Rydberg blockade on an 11-site patch of the triangular lattice, at detuning Δ = 0

11 atoms sit on a triangular grid of spacing 1 (dots are empty):
   1   2   .
 3   4   5   6
   7   8   9
 .  10  11   .
A radius of 1.3 blockades 21 pairs: 1–2, 1–3, 1–4, 2–4, 2–5, 3–4, 3–7, 4–5, 4–7, 4–8, 5–6, 5–8, 5–9, 6–9, 7–8, 7–10, 8–9, 8–10, 8–11, 9–11, 10–11. No such pair may be doubly excited. In units of half the Rabi frequency, H = −Σ σˣᵢ − Δk on the allowed configurations, where k counts excited atoms and Δ = 0. Bound the lowest energy E₀.

Bounds, including those on Hψ/ψ, ⟨k⟩ and the cliques' levels, are rounded outwards (lower ones down, upper ones up). Widths come from the printed bounds.

Keeping the blockade only inside the cliques {1,2,4}, {3,7}, {5,6,9}, {8,10,11} enlarges the space, which can only lower the energy. Each clique is then a superatom whose drive grows as √size, with lowest level −√3 > −1.733 and −√2 > −1.415, so E₀ ≥ −3×1.733 − 1.415 = −6.614.

Off-diagonal elements are ≤ 0, so E₀ ≥ min Hψ/ψ for any ψ > 0 (Barta). The N(k) configurations with k excitations leave at most F(k) atoms free to be excited. Take ψ = 0.61ᵏ. Then Hψ/ψ (last column) is lowest for an excited set that leaves the most free:
k | N | such a set | its free atoms | F | −k/0.61 − 0.61F ≥
0 | 1 | {} | {1…11} | 11 | −6.71
1 | 11 | {6} | {1,2,3,4,7,8,10,11} | 8 | −6.52
2 | 34 | {2,3} | {6,8,9,10,11} | 5 | −6.33
3 | 33 | {2,3,6} | {8,10,11} | 3 | −6.75
4 | 7 | {1,5,7,11} | {} | 0 | −6.56
So this ψ gives E₀ ≥ −6.75. From above, ψ = 0.55ᵏ weights the rows by N×0.3025ᵏ ≈ 1, 3.33, 3.11, 0.913, 0.0586. The unrounded weights give ⟨k⟩ ≥ 1.489, so E₀ ≤ −(2/0.55)⟨k⟩ ≤ −5.41.

Now let ψ be any function of k. Barta gives E₀ ≥ −6.52 if every ratio r(k) = ψ(k+1)/ψ(k) has F(k)r(k) ≤ 6.52 − k/r(k−1). Rounding each down:
  r(0) = 6.52/11 → 0.5927
  r(1) = (6.52 − 1/0.5927)/8 → 0.6041
  r(2) = (6.52 − 2/0.6041)/5 → 0.6418
  r(3) = (6.52 − 3/0.6418)/3 → 0.6152
and finally 6.52 − 4/0.6152 ≈ 0.018 ≥ 0. This is a tridiagonal eigenproblem with squared off-diagonals (k+1)F(k) = 11, 16, 15, 12. Rayleigh's upper bound replaces F(k) by its mean (k+1)N(k+1)/N(k), giving 11, 2²×34/11 ≈ 12.4, 3²×33/34 ≈ 8.74, 4²×7/33 ≈ 3.39.

Or each excited atom brings its own factor:
atoms | neighbours | factor | true occupation ≈
6 | 6: {5,9} | 0.59 | 0.30
1 | 1: {2,3,4} | 0.63 | 0.14
2 | 2: {1,4,5} | 0.69 | 0.24
3 | 3: {1,4,7} | 0.69 | 0.21
10 | 10: {7,8,11} | 0.56 | 0.16
11 | 11: {8,9,10} | 0.63 | 0.20
7 | 7: {3,4,8,10} | 0.63 | 0.14
9 | 9: {5,6,8,11} | 0.56 | 0.09
5 | 5: {2,4,6,8,9} | 0.59 | 0.07
4 | 4: {1,2,3,5,7,8} | 0.35 | 0.04
8 | 8: {4,5,7,9,10,11} | 0.54 | 0.06
Of the 86 configurations, none is worse than the first of these three:
  {2,3,9,10} excited, none free: −2/0.69 − 2/0.56 ≥ −6.470
  none excited, all free: −3×0.63 − 2×0.69 − 0.35 − 2×0.59 − 0.54 − 2×0.56 ≥ −6.460
  {1,6,7,11} excited, none free: −3/0.63 − 1/0.59 ≥ −6.457
So E₀ ≥ −6.470, against −6.75 with one factor.

Barta's and Rayleigh's bounds, each optimized separately, with parameters counted after symmetry and widths relative to the 5.5692 that driving provably gains:
  ψ(k), from the two tridiagonal eigenvalues (4 parameters): [−6.5186, −5.4368], 19%
  a factor per excited atom (11 parameters): [−6.4563, −5.5435], 16%
  × a function of k (14 parameters): [−5.9841, −5.5511], 7.8%
  × a factor per free atom (24 parameters): [−5.6412, −5.5682], 1.3%
  × pair factors at distance 2 in the blockade graph (40 parameters): [−5.6132, −5.5687], 0.80%
  eigenvector (all 86 configurations): [−5.5693, −5.5692]

Elsewhere ψ(k) gives [−2.37, −2.22] at Δ = −4, [−11.75, −9.91] at Δ = 2 and [−80.60, −80.17] at Δ = 20. For large Δ the ends approach −4Δ − 12/Δ and −4Δ − 3.39/Δ.